Band minimum with Rashba spin–orbit coupling and a Zeeman term, in a centred rectangular lattice with plane group c2mm

A spin-½ particle in the infinite plane has H = p² + 0.5 p₁σy − 0.5 p₂σx + 0.2 σz + V, where p₁ and p₂ are the components of −i∇ along ∇x and across it (on the side of ∇y), and

V = 1.5 C₁ + 0.6 C₂
C₁ = cos x cos y
C₂ = cos 2y

The coordinates are the phases bᵢ·r of the conventional cell's reciprocal basis, so ∇² = ∂x² + 2∂y², with energies in units of ħ²b₁²/2m. Reciprocal vectors G = (h, j) have integer entries with h + j even, and |G|² = h² + 2j². Bound its least energy E₁ over all Bloch vectors.

Bounds are rounded outwards (lower ones down, upper ones up), and squared distances are rounded up. Percentages come from the printed numbers.

Term by term V ≥ −(1.5×1 + 0.6×1) = −2.1, and subdividing the cell proves V ≥ v = −1.07. First bound E₀, the least energy of p² + V, whose eigenfunction is positive and so fully symmetric.

function | t = p² | mean square
f₁ = 1 | 0 | 1
f₂ = cos x cos y | 3 | 1/4
f₃ = cos 2x | 4 | 1/2
f₄ = cos 2y | 8 | 1/2
f₅ = cos 2x cos 2y | 12 | 1/4
f₆ = cos x cos 3y | 19 | 1/4

C₁f₁ = f₂
C₂f₁ = f₄
Vf₁ = 1.5 f₂ + 0.6 f₄
C₁f₂ = (1/4) f₁ + (1/4) f₃ + (1/4) f₄ + (1/4) f₅
C₂f₂ = (1/2) f₂ + (1/2) f₆
Vf₂ = 0.375 f₁ + 0.3 f₂ + 0.375 f₃ + 0.375 f₄ + 0.375 f₅ + 0.3 f₆

Orthogonal to f₁ and f₂, p² + V ≥ t + v ≥ 4 − 1.07 = 2.93. So E = −0.181 is a lower bound if the Schur complement of p² + V − E on f₁ and f₂ is nonnegative. Each other function lowers that by at most the product of its couplings over t + v − E, which leaves [[a, b], [b, c]], with
a = 0.181 − 0.18/7.111 ≥ 0.1556
c = 0.87025 − 0.0703125/3.111 − 0.0703125/7.111 − (9/256)/11.111 − 0.0225/18.111 ≥ 0.8333
|b| = |0.375 − 0.1125/7.111| ≤ 0.3592
As a > 0 and ac ≥ b², E₀ ≥ −0.181. From above, f₁ + u f₂ has energy (0.75 u + 0.825 u²)/(1 + 0.25 u²), and u = −0.43 gives E₀ ≤ −0.162. More functions give −0.1775 ≤ E₀ ≤ −0.1774.

Without V the least energy is min [p² − √(0.25 p² + 0.04)] = −0.2, so E₁ ≥ −1.270. Multiplying the minimizing spinor plane wave by that eigenfunction gives E₁ ≤ E₀ − 0.2 ≤ −0.377. Completing squares, H = (p₁ + 0.25σy)² + (p₂ − 0.25σx)² − 0.125 + 0.2σz + V. A gauge field, even a matrix one, can't bring the kinetic energy below that of the spinor's modulus, so this diamagnetic inequality gives E₁ ≥ E₀ − 0.125 − 0.2 ≥ −0.503. Or give a share s of p² to the spin terms and the rest to V, and add the two parts' least energies. These rows include the best of s = 0.1, 0.2, …, 0.9:

s | spin part ≥ | lattice part ≥ | E₁ ≥
0.2 | −0.345 | −0.213 | −0.558
0.4 | −0.221 | −0.265 | −0.486
0.6 | −0.201 | −0.348 | −0.549

V's symmetries, with the spin turned to match and time reversed for each reflection, leave 1/4 of the zone, a quadrilateral with corners Γ = (0, 0), (1, 0), (1, 1/4) and (0, 3/4). Keep 86 spinor waves, and use H ≥ p² − 0.5 |p| − 1.27 on the rest, with |p| ≥ |G| − max |k|, in a Schur complement at energy 1.2, to get a lower matrix. Cut the domain into cells, and let μ be the lower matrix's least eigenvalue at k, which is at most the lowest band there. For any point c, μ − |k − c|² is concave in k, so its least value at the corners bounds the whole cell. With rounded entries, eight triangles give E₁ ≥ −0.446:

corners | μ there | c | squared distance to c | least difference
Γ, (1/4, 1/4), (0, 3/8) | −0.389, −0.304, −0.259 | (0, 0.1) | 0.020, 0.108, 0.152 | −0.412
Γ, (1/2, 1/8), (1/4, 1/4) | −0.389, −0.250, −0.304 | (0.12, 0.04) | 0.018, 0.159, 0.106 | −0.410
Γ, (1, 0), (1/2, 1/8) | −0.389, 0.147, −0.250 | (0.23, 0) | 0.053, 0.593, 0.105 | −0.446
(0, 3/8), (1/2, 1/2), (0, 3/4) | −0.259, −0.070, 0.100 | (0.08, 0.4) | 0.008, 0.197, 0.252 | −0.267
(1/4, 1/4), (1/2, 1/8), (1/2, 1/2) | −0.304, −0.250, −0.070 | (0.3, 0.22) | 0.005, 0.059, 0.197 | −0.309
(1/4, 1/4), (1/2, 1/2), (0, 3/8) | −0.304, −0.070, −0.259 | (0.18, 0.28) | 0.007, 0.200, 0.051 | −0.311
(1/2, 1/8), (1, 0), (1, 1/4) | −0.250, 0.147, 0.100 | (1/2, 1/8) | 0, 0.282, 0.282 | −0.250
(1/2, 1/8), (1, 1/4), (1/2, 1/2) | −0.250, 0.100, −0.070 | (0.5, 0.19) | 0.009, 0.258, 0.193 | −0.263

Ritz's value at Γ gives E₁ ≤ −0.388168. The slack is the distance to the best upper bound, as a share of E₀ − E₁ ≈ 0.211. Now bisect the worst cell repeatedly, each half keeping its parent's bound if that is better. Here the corner values and distances aren't rounded.

method | E₁ ≥ | slack | time
diamagnetic | −0.503 | 54% | –
sharing, s = 0.4 | −0.486 | 46% | –
two triangles | −0.524 | 64% | 17 ms
eight triangles | −0.443 | 26% | 93 ms
30 triangles | −0.38855 | 0.18% | 0.4 s
120 triangles | −0.388169 | 0.00047% | 1.4 s

So −0.388169 ≤ E₁ ≤ −0.388168. The spin terms gain between 1.05 and 1.06 times what they do without V. At other couplings:

spin–orbit terms times | E₀ − E₁ | without V | a near-best k
0.5 | [0.202, 0.203] | 0.200 | (0, 0)
1 | [0.210, 0.211] | 0.200 | (0, 0)
1.5 | [0.235, 0.236] | 0.212 | (0.26, 0)